Bound states of a network with nine attractive vertices and four leads

The wires are AB, AC, BD, EF, EG of length 1; CL, EH, GJ, HI, IJ of length 2; DE, FI, HK, JL of length 3. Half-infinite leads start at B, F, J and K. A continuous ψ has the energy ∫ψ′² + Σαψ(vertex)², with α = −3/2 at B, D and L; α = −1 at A and K; α = −1/2 at C, G, H and I; α = 0 at E, F and J. Count the levels λ = −κ² below the continuum, and bound them.

Bounds on λ and κ are rounded outwards (lower ones down, upper ones up), and for the supersolution κ coth κℓ is rounded down and κ/sinh κℓ up. Percentages and factors come from the printed bounds, and are rounded up.

For given vertex values, named after the vertices, the least energy is approached with ψ linear on the wires and nearly constant on the leads:

A² + B²/2 + C² − D²/6 + 17E²/6 + 4F²/3 + G² + 5H²/6 + 5I²/6 + 4J²/3 − 2K²/3 − 2L²/3 − 2AB − 2AC − 2BD − CL − 2DE/3 − 2EF − 2EG − EH − 2FI/3 − GJ − HI − 2HK/3 − IJ − 2JL/3
= −(2/3)(K + H/2)² + (A − B − C)² − (1/2)(B + 2C + 2D)² + 2(C + D − L/4)² − (1/6)(D + 2E − 3L)² + (4/3)(F − 3E/4 − I/4)² + (G − E − J/2)² + (H − E/2 − I/2)² + (1/2)(I − E − J)² + (E − J − L)² − (5/12)(J + 16L/5)² + (159/40)L².

With four negative squares, there are exactly four negative levels.

Cutting every wire at its midpoint lowers all levels, and forcing ψ = 0 at a vertex's neighbours raises the lowest. Either way, each attractive vertex is left at the centre of a star, whose κ solves one equation.

vertex | cut star | pinned star
A | κ[2 tanh(κ/2)] = 1, κ ≤ 1.044 | unbound: Σ1/ℓ = 2 ≥ 1
B | κ[1 + 2 tanh(κ/2)] = 3/2, κ ≤ 0.838 | unbound: Σ1/ℓ = 2 ≥ 3/2
C, G | κ[tanh(κ/2) + tanh(κ)] = 1/2, κ ≤ 0.602 | unbound: Σ1/ℓ = 3/2 ≥ 1/2
D | κ[tanh(κ/2) + tanh(3κ/2)] = 3/2, κ ≤ 1.065 | κ[coth(κ) + coth(3κ)] = 3/2, κ ≥ 0.363
H, I | κ[2 tanh(κ) + tanh(3κ/2)] = 1/2, κ ≤ 0.393 | unbound: Σ1/ℓ = 4/3 ≥ 1/2
K | κ[1 + tanh(3κ/2)] = 1, κ ≤ 0.587 | κ[1 + coth(3κ)] = 1, κ ≥ 0.47
L | κ[tanh(κ) + tanh(3κ/2)] = 3/2, κ ≤ 0.93 | κ[coth(2κ) + coth(3κ)] = 3/2, κ ≥ 0.692

So −1.14 ≤ λ₁ ≤ −0.478.

For given vertex values, the least energy plus κ²∫ψ² is a quadratic form. Its matrix Q has the diagonal α + κ×(leads) + Σκ coth κℓ and the off-diagonals −κ/sinh κℓ. At κ = 0.91, (κ coth κℓ, κ/sinh κℓ) is (1.261, 0.875) for ℓ = 1; (0.959, 0.303) for ℓ = 2; (0.917, 0.120) for ℓ = 3. Rounded down and applied to (35, 39, 21, 51, 3, 1, 2, 1, 1, 1, 1, 18), Q gives

A: 1.522×35 − 0.875×(39 + 21) = 0.77
B: 1.932×39 − 0.875×(35 + 51) = 0.098
C: 1.720×21 − 0.875×35 − 0.303×18 = 0.041
D: 0.678×51 − 0.875×39 − 0.120×3 = 0.093
E: 4.398×3 − 0.120×51 − 0.875×(1 + 2) − 0.303×1 = 4.146
F: 3.088×1 − 0.875×3 − 0.120×1 = 0.343
G: 1.720×2 − 0.875×3 − 0.303×1 = 0.512
H: 2.335×1 − 0.303×(3 + 1) − 0.120×1 = 1.003
I: 2.335×1 − 0.120×1 − 0.303×(1 + 1) = 1.609
J: 3.745×1 − 0.303×(2 + 1) − 0.120×18 = 0.676
K: 0.827×1 − 0.120×1 = 0.707
L: 0.376×18 − 0.303×21 − 0.120×1 = 0.285

Such a positive vector with no negative row (a supersolution) makes Q positive semidefinite, so λ₁ ≥ −0.8281. In general Q has one negative pivot for each level below −κ². Take the pivots from A to L.

At κ = 0.905 they are 1.52, 1.42, 1.03, 0.038, 4.00, 2.89, 1.51, 2.29, 2.28, 3.62, 0.812, 0.020, and at 0.904 the negative one is L's −0.019, so −0.8191 ≤ λ₁ ≤ −0.8172.
At κ = 0.753 they are 1.36, 1.01, 0.537, −0.935, 3.99, 2.50, 1.29, 1.89, 1.85, 3.02, 0.509, 6.5×10⁻⁵, and at 0.752 the negative ones are D's −0.95 and L's −0.0022, so −0.5671 ≤ λ₂ ≤ −0.5655.
At κ = 0.499 they are 1.16, 0.371, −1.25, 1.02, 3.32, 1.85, 0.918, 1.28, 1.18, 1.98, 0.00065, −0.672, and at 0.498 the negative ones are C's −1.3, K's −0.0014 and L's −0.66, so −0.24901 ≤ λ₃ ≤ −0.24800.
At κ = 0.225 they are 1.03, −0.193, 4.80, 0.0045, −18.5, 1.68, 1.10, 0.961, 0.653, 1.12, −0.539, 0.0022, and at 0.224 the negative ones are B's −0.19, E's −30, K's −0.54 and L's −0.030, so −0.05063 ≤ λ₄ ≤ −0.05017.

Against those upper bounds, κ² of the deepest cut stars overstates the binding energies by at most 39%, 93%, a factor of 3.5 and a factor of 14, and the supersolution, with κ set just above the numerical ground state's, overstates the first by at most 1.4%.

With R the inverse of the zero-energy form's matrix, changing one α by −1/Rᵥᵥ makes that form singular, and a level passes through zero.

vertex | α | Rᵥᵥ | the count becomes
A | −1 | 139/53 | 5 for α < −192/139 ≈ −1.38
B | −3/2 | 10/159 | 5 for α < −87/5
C | −1/2 | 280/159 | 5 for α < −299/280 ≈ −1.07
D | −3/2 | 346/159 | 5 for α < −339/173 ≈ −1.96
E | 0 | −29/159 | 3 for α ≥ 159/29 ≈ 5.48
F | 0 | 165/424 | 5 for α < −424/165 ≈ −2.57
G | −1/2 | 37/159 | 5 for α < −355/74 ≈ −4.80
H | −1/2 | 233/318 | 5 for α < −869/466 ≈ −1.86
I | −1/2 | 39/53 | 5 for α < −145/78 ≈ −1.86
J | 0 | 28/159 | 5 for α < −159/28 ≈ −5.68
K | −1 | −1.317 | 3 for α ≥ about −0.241
L | −3/2 | 40/159 | 5 for α < −219/40 ≈ −5.48